A four-state model of the C2–C3 π bond order in 1H-benzotriazole, bounded by hand

1H-Benzotriazole, C₆H₅N₃, has the SMILES c1ccc2[nH]nnc2c1, whose order numbers its heavy atoms. It is held planar, with these (y, z) in Å: C1 (0.94, −1.63), C2 (−0.48, −1.72), C3 (−1.28, −0.59), C4 (−0.62, 0.65), N5 (−1.03, 1.95), N6 (0.05, 2.79), N7 (1.13, 2.09), C8 (0.78, 0.75), C9 (1.58, −0.40). Hydrogens lie on the outer bisectors, with C–H = 1.09 Å and N–H = 1.01 Å. Take the Coulomb Hamiltonian Ĥ of 10 π electrons (52 more are frozen) in 8 orbitals: π₁² π₂² π₃² π₄² π₅² of Hartree–Fock (RHF) in 6-31G, and the lowest 3 of the 4 virtual π combinations closest to the STO-3G space. A is the C2–C3 π bond order, ½(u†v + v†u) summed over spin, for their atomic p_x orbitals u and v. Atomic orbitals are the valence STO-3G functions, projected on all valence π orbitals, inactive ones included, and Löwdin-orthogonalized.

Keep only the RHF determinant Φ and the normalized parts π₄ π₅ → π₆ π₇ of ĤΦ, π₅ → π₇ of AΦ and π₄² → π₆² of ĤΦ. In that order, rounding defines a finite model. With rows separated by semicolons, the energy above Φ's, in 0.01 Eh, is
H = [0, 7, 0, 5; 7, 73, −1, 3; 0, −1, 38, 0; 5, 3, 0, 64],
and A = 0.7411 + 0.01B, with
B = [0, 0, 12, 0; 0, −24, −6, 0; 12, −6, 0, 0; 0, 0, 0, −48].
Enclose ⟨B⟩ in the lowest eigenvector ψ of H, whose eigenvalue is E₀. Bounds are rounded outwards.

The bounds on s² and 2sΔ, and the second proof's energy U, are rounded up before they are used. Widths and the percentage come from the printed numbers.

Without its first row and column, H has Gershgorin discs that start at 73 − 1 − 3 = 69, 38 − 1 = 37 and 64 − 3 = 61. By interlacing, its second eigenvalue is at least β = 37. The discs of B give −48 ≤ B ≤ 18. A trial vector with mean energy U and variance σ² is within an angle of ψ whose sine s obeys s² ≤ σ²/(σ² + (β − U)²). If B has mean b and variance Δ² in it, splitting ψ along and across it gives b − 2sΔ − s²(b + 48) ≤ ⟨B⟩ ≤ b + 2sΔ + s²(18 − b).

Φ itself has U = b = 0, σ² = 7² + 5² = 74 and Δ² = 12² = 144. So s² ≤ 74/(74 + 37²) ≈ 0.0513, 2sΔ ≤ 5.44, and ⟨B⟩ lies in [−8, 7].

First-order perturbation theory gives (1, −7/73, 0/38, −5/64), and 20 times that rounds to v = (20, −2, 0, −2). Then v·v = 408, Hv = (−24, −12, 2, −34) and Bv = (0, 48, 252, 96), so U = −388/408 ≈ −0.95098, σ² = 1880/408 − U² ≈ 3.7035, b = −288/408 ≈ −0.706 and Δ² = 75024/408 − b² ≈ 183.4. So s² ≤ 3.7035/(3.7035 + 37.951²) ≈ 0.00257, 2sΔ ≤ 1.38, and ⟨B⟩ lies in [−2.3, 0.8].

Correcting each entry but the first by its residual over H_ii − U gives (20, −2 + 13.9/74, −2/39, −2 + 35.9/65), and 5 times that rounds to v = (100, −9, 0, −7). Then v·v = 10130, Hv = (−98, 22, 9, 25) and Bv = (0, 216, 1254, 336), so U = −10173/10130 ≈ −1.0042448, σ² = 10794/10130 − U² ≈ 0.057040, b = −4296/10130 ≈ −0.424 and Δ² = 1732068/10130 − b² ≈ 170.8. So s² ≤ 0.057040/(0.057040 + 38.004²) ≈ 3.95×10⁻⁵, 2sΔ ≤ 0.165, and ⟨B⟩ lies in [−0.60, −0.25].

A second proof needs no gap. If H + λB − L is positive, its mean in ψ gives λ⟨B⟩ ≥ L − E₀ ≥ L − U, with U = −1.00424 from the last v. Each L is just under the lowest eigenvalue of H + λB, found numerically, at the best of 12 round λ of each sign. For λ = 0.02 and L = −1.01699 that matrix is [1.01699, 7, 0.24, 5; 7, 73.53699, −1.12, 3; 0.24, −1.12, 39.01699, 0; 5, 3, 0, 64.05699]. Eliminating from the last row up, exactly but shown rounded, leaves [0.626713, 6.765834, 0.24; 6.765834, 73.39649, −1.12; 0.24, −1.12, 39.01699], then [0.625236, 6.772723; 6.772723, 73.36434], and finally 0.625236 − 6.772723²/73.36434 ≈ 4×10⁻⁶. All pivots are positive, so ⟨B⟩ ≥ (−1.01699 + 1.00424)/0.02 = −0.6375.

For λ = −0.02 and L = −0.9967 that matrix is [0.9967, 7, −0.24, 5; 7, 74.4767, −0.88, 3; −0.24, −0.88, 38.9967, 0; 5, 3, 0, 65.9567]. Eliminating from the last row up, exactly but shown rounded, leaves [0.617663, 6.772578, −0.24; 6.772578, 74.340247, −0.88; −0.24, −0.88, 38.9967], then [0.616186, 6.767162; 6.767162, 74.320389], and finally 0.616186 − 6.767162²/74.320389 ≈ 1×10⁻⁵. All pivots are positive, so ⟨B⟩ ≤ (−0.9967 + 1.00424)/(−0.02) = −0.377.

The second proof's interval is 1.3 times narrower than the first proof's best. Together they put ⟨B⟩ in [−0.6, −0.377], and this model's ⟨A⟩ in [0.7351, 0.73733]. Diagonalization (uncertified) gives E₀ = −1.00514, a second eigenvalue of 38.0 against β = 37, and ⟨B⟩ = −0.507, of whose size the width is 44%. With all ¹A′ states of these orbitals, ⟨A⟩ would be 0.714; the bounds cover neither the truncation nor the rounding.